The hyperfine ground state of an organic radical with 17 nuclei

A spin 1/2, S₁, has H = Σ A S₁·I (model values, MHz) with 1 × ¹H (I = 1/2, A = 60), 4 × ¹H (I = 1/2, A = 10), 2 × ¹H (I = 1/2, A = 3), 2 × ¹H (I = 1/2, A = 1), 4 × ¹H (I = 1/2, A = −2) and 4 × ¹⁹F (I = 1/2, A = −5). Bound the lowest energy E₀.

Bounds are rounded outwards (lower ones down, upper ones up), term by term in the sums for δ. Errors come from the printed bounds.

E₀ is at least the sum of the minima of H's parts, and for spins a ≤ b a dot product lies between −a(b+1) and ab. Nucleus by nucleus, E₀ ≥ −60×(1/2)×(1/2 + 1) − 4×10×(1/2)×(1/2 + 1) − 2×3×(1/2)×(1/2 + 1) − 2×1×(1/2)×(1/2 + 1) − 4×2×(1/2)×(1/2) − 4×5×(1/2)×(1/2) = −88.

Call the groups' total spins S₂ to S₇. A star of bonds has no sign problem, so by Perron–Frobenius the ground state has each at its largest size, K = 1/2 for S₂, 4×1/2 = 2 for S₃, 2×1/2 = 1 for S₄, 2×1/2 = 1 for S₅, 4×1/2 = 2 for S₆ and 4×1/2 = 2 for S₇. Lieb–Mattis gives its total spin, S = |1/2 + 2 + 1 + 1 − 2 − 2 − 1/2| = 0. The collinear state gives E₀ ≤ −(1/2)×(60×1/2 + 10×2 + 3×1 + 1×1 + 2×2 + 5×2) = −34, and group by group E₀ ≥ −60×(1/2)×(1/2 + 1) − 10×(1/2)×(2 + 1) − 3×(1/2)×(1 + 1) − 1×(1/2)×(1 + 1) − 2×(1/2)×2 − 5×(1/2)×2 = −71.

Slice the couplings into nested layers, each with one coupling to a sum of spins S(…):
  50 S₁·S₂ ≥ −50×(1/2)×(1/2 + 1) = −37.5
  7 S₁·S(2,3) ≥ −7×(1/2)×(5/2 + 1) = −12.25
  2 S₁·S(2,3,4) ≥ −2×(1/2)×(7/2 + 1) = −4.5
  S₁·S(2,3,4,5) ≥ −1×(1/2)×(9/2 + 1) = −2.75
  −2 S₁·S₆ ≥ −2×(1/2)×2 = −2
  −5 S₁·S₇ ≥ −5×(1/2)×2 = −5
So E₀ ≥ −64.

The negative couplings give at least −7, and the positive ones can be treated better. For spin 1/2 and A > 0 the ground state has every group up and the central spin down, mixed with single flip-flops. Its energy is −ΣAK/2 − δ, where the secular equation reads δ = Σ A²K/(2ΣAK + 2δ − A). Here 2ΣAK = 108 and A²K = 60²×1/2 = 1800, 10²×2 = 200, 3²×1 = 9, 1²×1 = 1. The right side falls with δ, so upper and lower bounds alternate, starting from half the largest A:
  δ ≤ 30 gives δ ≥ 1800/108 + 200/158 + 9/165 + 1/167 ≥ 16.66 + 1.26 + 0.05 + 0.005 = 17.975
  δ ≥ 17.975 gives δ ≤ 1800/83.95 + 200/133.95 + 9/140.95 + 1/142.95 ≤ 21.45 + 1.5 + 0.07 + 0.007 = 23.027
  δ ≤ 23.027 gives δ ≥ 1800/94.054 + 200/144.054 + 9/151.054 + 1/153.054 ≥ 19.137 + 1.388 + 0.059 + 0.006 = 20.59
  δ ≥ 20.59 gives δ ≤ 1800/89.18 + 200/139.18 + 9/146.18 + 1/148.18 ≤ 20.184 + 1.437 + 0.062 + 0.007 = 21.69
So E₀ ≥ −7 − (108/4 + 21.69) = −55.69.

From above, couple spins of sizes a and b to c (a ⊗ b → c), step by step. In a coupled state Sᵢ acts as gᵢS(X) (projection theorem), with g = 1 at first. Joining X to Y adds the energy G times the product S(X)·S(Y), where G = Σ A gᵢgⱼ over the bonds between them:
  Align S(4,5) to 2: g = 1/2.
  S₃ with S(4,5), 2 ⊗ 2 → 0: product (0 − 6 − 6)/2 = −6, G = 0, energy 0.
  S₆ with S₇, 2 ⊗ 2 → 0: product (0 − 6 − 6)/2 = −6, G = 0, energy 0.
  S₁ with S₂, 1/2 ⊗ 1/2 → 0: product (0 − 0.75 − 0.75)/2 = −0.75, G = 60, energy −45.
So E₀ ≤ −45, with S = 0.

Diagonalizing 618 states certifies −52.240 ≤ E₀ ≤ −52.239 MHz. Measured from the upper end, and relative to the 18.239 that it gains below the collinear state, the errors are 196% for nuclei, 103% for groups, 64% for layers, 19% for δ and 40% for the coupled state.